A Landau-level droplet of twelve bosons at L = 30 with Coulomb repulsion: bounds from smaller clusters

Twelve bosons in the plane are restricted to one Landau level, with orbitals of angular momentum 0, 1, 2, … and total angular momentum L = 30, which leaves 4,401 states. A pair of relative angular momentum m (even) has the energy V_m = (2m − 1)!!/(2m)!!, which is 1/r in the lowest level, scaled. Bound the least interaction energy E.

Bounds are rounded outwards (lower ones down, upper ones up), the certificate's constant down, and the first term of each S(x) up. Gaps come from the printed numbers.

The energy is Σ V_m n_m, where n_m ≥ 0 is the mean number of pairs with that m, so conditions on the n_m bound it from below. The m of the 66 pairs sum to 12/2 times the part of L that isn't in the centre of mass, so Σ m n_m ≤ 12·30/2 = 180, a mean m ≤ 30/11. The optimum, on the convex hull of V_m, is n₂ = 42 and n₄ = 24, with V₂ = 3/8 and V₄ = 35/128, so E ≥ 42·(3/8) + 24·(35/128) → 22.31.

The guiding-centre structure factor at wave number √x is a mean square. Averaged over directions, that says S(x) = 6 exp(x/2) + Σ n_m L_m(x) ≥ 0, with Laguerre's L_m. With the first term rounded up, that optimum has S(1.2) ≈ 10.94 + 42·(−0.680) + 24·(−0.546) ≈ −30.7. Imposing it at 19 points up to x = 5 gives 29.90, at n₀ ≈ 12.62, n₂ ≈ 35.07 and n₆ ≈ 18.31 (rounded afterwards). The rounded certificate is V_m ≥ 0.7284 − 0.0846 m + 0.271 L_m(1.2) for m = 0, 2, …, 30, so E ≥ 66·0.7284 − 0.0846·180 − 0.271·10.94 ≥ 29.88. The unrounded certificate, which isn't printed, proves the stronger 29.90.

Clusters give another bound. Let e_k(M) be the least energy of k particles with angular momentum M. Any k of the twelve have the same energy per pair as the whole, and a mean internal M ≤ 30(k − 1)/11, so the lower convex hull of e_k over all M ≤ 30 bounds that energy. Only M near the mean are listed, but the hull also takes in the others, bounded by diagonalization or by the hull for k − 1.
k = 3, mean M ≤ 60/11: for M = 1 to 10, e₃ ≥ 3, 2.0625, 1.5937, 1.5937, 1.5395, 0.9897, 0.9897, 0.9259, 0.8102, 0.8102. The one internal state at M = 3 has (3 V₀ + 9 V₂)/4. The hull rests on M = 3 and 6, so E ≥ (66/3)·[(2/11)·1.5937 + (9/11)·0.9897] ≥ 24.18.
k = 4, mean M ≤ 90/11: for M = 4 to 13, e₄ ≥ 3.4999, 3.4999, 2.9901, 2.8753, 2.4446, 2.4446, 2.3707, 2.3125, 1.8092, 1.8092. The hull rests on M = 8 and 12, so E ≥ (66/6)·[(21/22)·2.4446 + (1/22)·1.8092] ≥ 26.57.
k = 5, mean M ≤ 120/11: for M = 6 to 15, e₅ ≥ 6.0172, 5.738, 5.028, 4.8664, 4.5121, 4.5121, 4.048, 4.0299, 3.8939, 3.4908. The hull rests on M = 10 and 12, so E ≥ (66/10)·[(6/11)·4.5121 + (5/11)·4.048] ≥ 28.38.
k = 6, mean M ≤ 150/11: for M = 9 to 18, e₆ ≥ 8.2104, 7.7166, 7.596, 7.0676, 7.0676, 6.632, 6.2516, 6.1645, 6.0656, 5.7371. The hull rests on M = 12 and 15, so E ≥ (66/15)·[(5/11)·7.0676 + (6/11)·6.2516] ≥ 29.13.
k = 7, mean M ≤ 180/11: for M = 12 to 21, e₇ ≥ 10.9796, 10.8929, 10.2357, 9.9086, 9.8087, 9.428, 8.977, 8.8629, 8.5519, 8.4462. The hull rests on M = 15 and 18, so E ≥ (66/21)·[(6/11)·9.9086 + (5/11)·8.977] ≥ 29.81.

From above, the best single configuration, in the orbitals 0² 3¹⁰ (exponents are occupations), has n₀, n₂, …, n₁₄ ≈ 20.06, 23.44, 8.44, 14.06, 0, 0, 0, 0 and, from all its unrounded n_m, E ≤ 34.34. Diagonalization gives 15.06, 29.68, 7.02, 10.95, 3.02, 0.22, 0.04, 0.001 and E ≤ 31.23.
bound | largest matrix | E ≥ | gap/31.23 | time
pairs | 1 | 22.31 | 29% | –
pairs and S(x) | 1 | 29.90 | 4.3% | 5 ms
k = 3 | 14 | 24.18 | 23% | 6 ms
k = 4 | 39 | 26.57 | 15% | 7 ms
k = 5 | 119 | 28.38 | 9.1% | 20 ms
k = 6 | 454 | 29.13 | 6.7% | 0.1 s
k = 7 | 1579 | 29.81 | 4.5% | 2 s

For L = 27 to 32, the best of these methods, rerun at each L (reaching k = 8, 8, 8, 7, 7 and 7, with clusters capped at 1,600 states), put E in [31.81, 32.76], [31.20, 32.47], [30.70, 31.94], [29.90, 31.23], [29.41, 31.04], [28.96, 30.44].